Temple's bound with a proved gap for a 15-site piece of the square lattice in the Hubbard model

The sites, with one orbital each, lie on a square grid:

     1
 2   3   4
 5   6   7   8
         9  10  11  12
            13  14  15

The 19 nearest-neighbour bonds are 2–3–4, 5–6–7–8, 9–10–11–12, 13–14–15, 1–3, 2–5, 3–6, 4–7, 7–9, 8–10, 10–13, 11–14 and 12–15. The Hamiltonian is H = −Σ tᵢⱼhᵢⱼ + U Σ nᵢ↑nᵢ↓, where hᵢⱼ = Σσ (c†ᵢσ cⱼσ + h.c.) hops along a bond. The hopping tᵢⱼ is 2 on 6–7, and 1 on the other bonds, with U = 2.

With four electrons and total spin 0, this finite lattice model has 4,200 multiplets, with energies E₀ ≤ E₁ ≤ …. We bound E₀ from both sides, using only products of the Hamiltonian with vectors.

Bounds are rounded outwards: lower ones (including Temple's ρ) down, and upper ones (the mean energies) up. Differences and percentages come from the printed numbers.

Temple's inequality says that a state with mean energy m and variance σ² gives E₀ ≥ m − σ²/(ρ − m), provided that m < ρ ≤ E₁. It follows from ⟨(H − E₀)(H − ρ)⟩ ≥ 0. A Ritz value for E₁ is an upper bound, so it can't serve as ρ. But the repulsion is positive, so no level Eⱼ falls as U grows, and at U = 0 all are known. The one-electron levels are ±3.2094, ±2.5231, ±1.7409, ±1.1112, ±0.8691, ±0.5594 and 0 (three times). Listing their occupations from the lowest up, the free singlets begin:

level | occupations | energy
E₀ | 22 | −11.4650
E₁ | 211 | −10.6828
E₂ | 2101 | −10.0531
E₃ | 121 | −9.9965
E₄ | 202 | −9.9006
E₅ | 21001 | −9.8110

The free E₁ gives ρ = −10.683, but at U = 2 the best trial state has m = −10.884211, which leaves little room. So start from E₂ ≥ −10.054 and raise U in steps, with the start and the steps planned from the numerical low spectrum up to the final U. Eⱼ ≥ x means that at most j levels lie below x, so finding i of them in a window under x leaves at most j − i below the window, there and at all larger U. Residuals verify each value to 10⁻⁴ (<0.01 s in all, without the planning).

U | known | eigenvalues found below that | conclusion
2 | E₂ ≥ −10.054 | −10.0784 | E₁ ≥ −10.079

So ρ = −10.079 is valid at U = 2. The trial states are Lanczos vectors grown from the free ground singlet, which has Σ⟨nᵢ↑nᵢ↓⟩ = 0.0003 + 0.0019 + 0.0206 + 0.0073 + 0.0034 + 0.0849 + 0.0935 + 2×0.0055 + 0.0485 + 0.0456 + 0.0075 + 0.0144 + 0.0343 + 0.0067 = 0.3799, and so m ≈ −11.4650 + 2×0.3799. The tridiagonal matrix begins with −10.71, −2.25, −2.20, 2.22, 2.66 on its diagonal and 1.10, 3.45, 4.54, 7.11 beside it. Lehmann's bound is Temple's for the vector of the same Krylov space that makes it highest. Widths are shares of the 0.179 that m gains in all.

Lanczos steps | m ≥ E₀ | σ² | ρ − m | Temple | width | Lehmann | width
0 | −10.705 | 1.20 | 0.626 | −12.63 | 1075% | −12.63 | 1075%
1 | −10.844 | 0.190 | 0.765 | −11.10 | 143% | −11.06 | 121%
2 | −10.8707 | 0.0723 | 0.7917 | −10.963 | 52% | −10.932 | 34%
3 | −10.8777 | 0.0343 | 0.7987 | −10.921 | 24% | −10.902 | 14%
4 | −10.88169 | 0.0123 | 0.80269 | −10.898 | 9.1% | −10.8904 | 4.9%
6 | −10.88376 | 0.00200 | 0.80476 | −10.8863 | 1.4% | −10.8852 | 0.80%
8 | −10.88413 | 0.000331 | 0.80513 | −10.88455 | 0.23% | −10.88436 | 0.13%
10 | −10.884198 | 0.000063 | 0.805198 | −10.884277 | 0.044% | −10.884237 | 0.022%
12 | −10.884211 | 0.0000194 | 0.805211 | −10.884236 | 0.014% | −10.884220 | 0.0050%

Taking E₀ ≈ −10.884211, after one step the upper bound is off by 0.040 and Temple's by 0.22. The inequality allows the admixed states to sit at ρ, 0.805 above E₀, while their typical excitation energy σ²/(m − E₀) is 0.190/0.040 ≈ 4.8. Temple's last bound is −10.884236, and Lehmann's best gives −10.884220 ≤ E₀ ≤ −10.884211. This singlet is nondegenerate, with the next at least 0.805211 higher.